TM gap above band 4 of a rectangular photonic crystal of square rods, with plane group pg

Light in the plane of an infinite crystal obeys −∇²E = (2πν)² εE, for the field perpendicular to the plane, where ν is 1 over the vacuum wavelength. The cell is spanned by perpendicular vectors of lengths 1 and 0.8. With centres in fractional coordinates, ε = 9 in squares of side 0.16 (parallel to the axes) centred at (0.45, 1/2) and (0.55, 0); ε = 9 in squares of side 0.12 (parallel to the axes) centred at (0.05, 0.05) and (0.95, 0.55); and ε = 1 elsewhere. Bound max ν₄(k) and min ν₅(k) over the Brillouin zone.

Bounds, including that on |k|, are rounded outwards (lower ones down, upper ones up). So are the percentages that bound gap/midgap, which come from the printed bounds on ν.

Wave vectors are listed in the reciprocal basis, so exp(2πi G·r) is periodic for integers G = (h, j), and |G|² = h² + 1.5625j². The squares fill f = 2×0.16²/0.8 ≈ 0.06400 and 2×0.12²/0.8 ≈ 0.03600 of the cell. So ε has mean 1.800 and Fourier coefficients 8 × Σ f F S, where F is the product of sin x/x at x = π × side × each Cartesian component of G, and S is the mean of exp(−2πi G·r) over the centres. These are the first few, with each entry calculated from unrounded values:

G | G² | F | S | coefficient
(1, 0) | 1 | 0.958, 0.976 | −0.951, 0.951 | −0.199
(0, 1) | 1.5625 | 0.935, 0.963 | 0, 0 | 0
(1, 1) | 2.5625 | 0.897, 0.941 | 0.309i, −0.095 − 0.294i | −0.026 + 0.062i
(2, 0) | 4 | 0.840, 0.908 | 0.809, 0.809 | 0.559
(2, 1) | 5.5625 | 0.786, 0.875 | −0.588i, −0.182 − 0.559i | −0.046 − 0.377i
(0, 2) | 6.25 | 0.757, 0.858 | 1, 0.809 − 0.588i | 0.587 − 0.145i
(1, 2) | 7.25 | 0.725, 0.838 | −0.951, 0.769 − 0.559i | −0.167 − 0.135i

Write [g] for a function's matrix in the kept plane waves. Ritz's method, with [ε], gives upper bounds. By Cauchy–Schwarz, multiplication by a positive g is at least the operator that is [1/g]⁻¹ on those waves and 0 on the rest. Apply that to g = c − ε, with a constant c > 9. The omitted waves then decouple and see ε = c. So replacing [ε] by c − [1/g]⁻¹ gives lower bounds, so long as each omitted wave has |k + G|² ≥ cν².

Symmetry and time reversal leave 1/4 of the zone, a quadrilateral with corners Γ = (0, 0), X = (1/2, 0), Y = (0, 1/2) and S = (1/2, 1/2). There |k| ≤ 0.8004, so c = (least omitted |G| − 0.8004)²/1.22², rounded down, serves up to ν = 1.22. Where a coarse search puts the edges:

waves | next G² | c | ν₄ at X | ν₅ at Γ | time
15 | 6.25 | 1.94 | ≤ 0.856, no lower bound | ≤ 1.028, no lower bound | 5 ms
47 | 18.0625 | 7.99 | ≤ 0.815, no lower bound | ≤ 1.003, no lower bound | 9 ms
133 | 55.0625 | 29.4 | [0.784, 0.799] | [0.979, 0.990] | 73 ms
353 | 140.5625 | 82.1 | [0.7947, 0.7981] | [0.9865, 0.9888] | 1.0 s

With 353 waves, the symmetry points and corners have:

k | vacuum ν² | ν₄ | ν₅
Γ | 0, 1 (×2), 25/16 (×2) | [0.781, 0.785] | [0.986, 0.989]
X | 1/4 (×2), 29/16 (×4) | [0.794, 0.799] | [1.112, 1.117]
Y | 0.39 (×2), 1.39 (×4) | [0.690, 0.693] | [1.069, 1.073]
S | 0.64 (×4), 2.64 (×4) | [0.595, 0.599] | [1.144, 1.149]

The quadratic form is convex in k. So on a triangle, the top Ritz value in the centre's four lowest states is greatest at a corner, and bounds ν₄ from above. Five triangles give ν₄ ≤ 0.8465:

corners | its ν there
Γ, Y, (1/4, 1/4) | 0.8465, 0.7391, 0.7630
Γ, X, (1/4, 1/4) | 0.8116, 0.8241, 0.7753
(1/4, 1/4), Y, S | 0.7645, 0.7498, 0.6294
(1/4, 1/4), X, (1/2, 1/4) | 0.7586, 0.8327, 0.7463
(1/4, 1/4), (1/2, 1/4), S | 0.7687, 0.7432, 0.6177

For ν₅, take the lower-bound form, replace it by its tangent in k at the centre, and add a large penalty, of rank four, on its own four lowest states there. The least eigenvalue is then at most ν₅², and concave in k, so it's least at a corner. Five triangles give ν₅ ≥ 0.9351:

corners | its ν there
Γ, Y, (1/4, 1/4) | 0.9351, 1.0111, 1.0200
Γ, (1/4, 0), (1/4, 1/4) | 0.9540, 1.0258, 1.0187
(1/4, 0), X, (1/4, 1/4) | 1.0271, 1.0994, 1.0254
(1/4, 1/4), Y, S | 1.0264, 1.0112, 1.1123
(1/4, 1/4), X, S | 1.0307, 1.0587, 1.1008

Now bisect the worst cell repeatedly, each half keeping its parent's bound if that is better.

triangles | max ν₄ ≤ | min ν₅ ≥ | gap/midgap ≥ | time
2 + 2 | 0.8919 | 0.8712 | not proved | 0.7 s
5 + 5 | 0.8465 | 0.9351 | 9.9% | 2.2 s
20 + 20 | 0.8021 | 0.9852 | 20.4% | 11 s
80 + 80 | 0.7981 | 0.9865 | 21.1% | 44 s

So 0.7981 < ν < 0.9865 has no TM mode. Conversely ν₄ ≥ 0.7947 at X and ν₅ ≤ 0.9888 at Γ, which encloses both edges and limits the ratio to 21.8%. Before rounding, the cutoff's uncertainty in those two levels makes up nearly all of the enclosures' combined width. Those two Ritz states hold 81% and 32% of their electric energy where ε = 9.

TE modes fill this gap: band 4 runs from below 0.744 at S to above 1.166 at X.

With 147 waves and other sizes:

side | max ν₄ | min ν₅
0.13, 0.09 | [0.894, 0.928] | [1.039, 1.057]
0.15, 0.11 | [0.812, 0.837] | [0.996, 1.012]
0.17, 0.13 | [0.745, 0.766] | [0.949, 0.967]
0.19, 0.15 | [0.691, 0.710] | [0.895, 0.916]

Raising ε anywhere lowers every frequency, so 0.837 < ν < 0.949 stays free of TM modes even if each side errs independently by up to 0.01.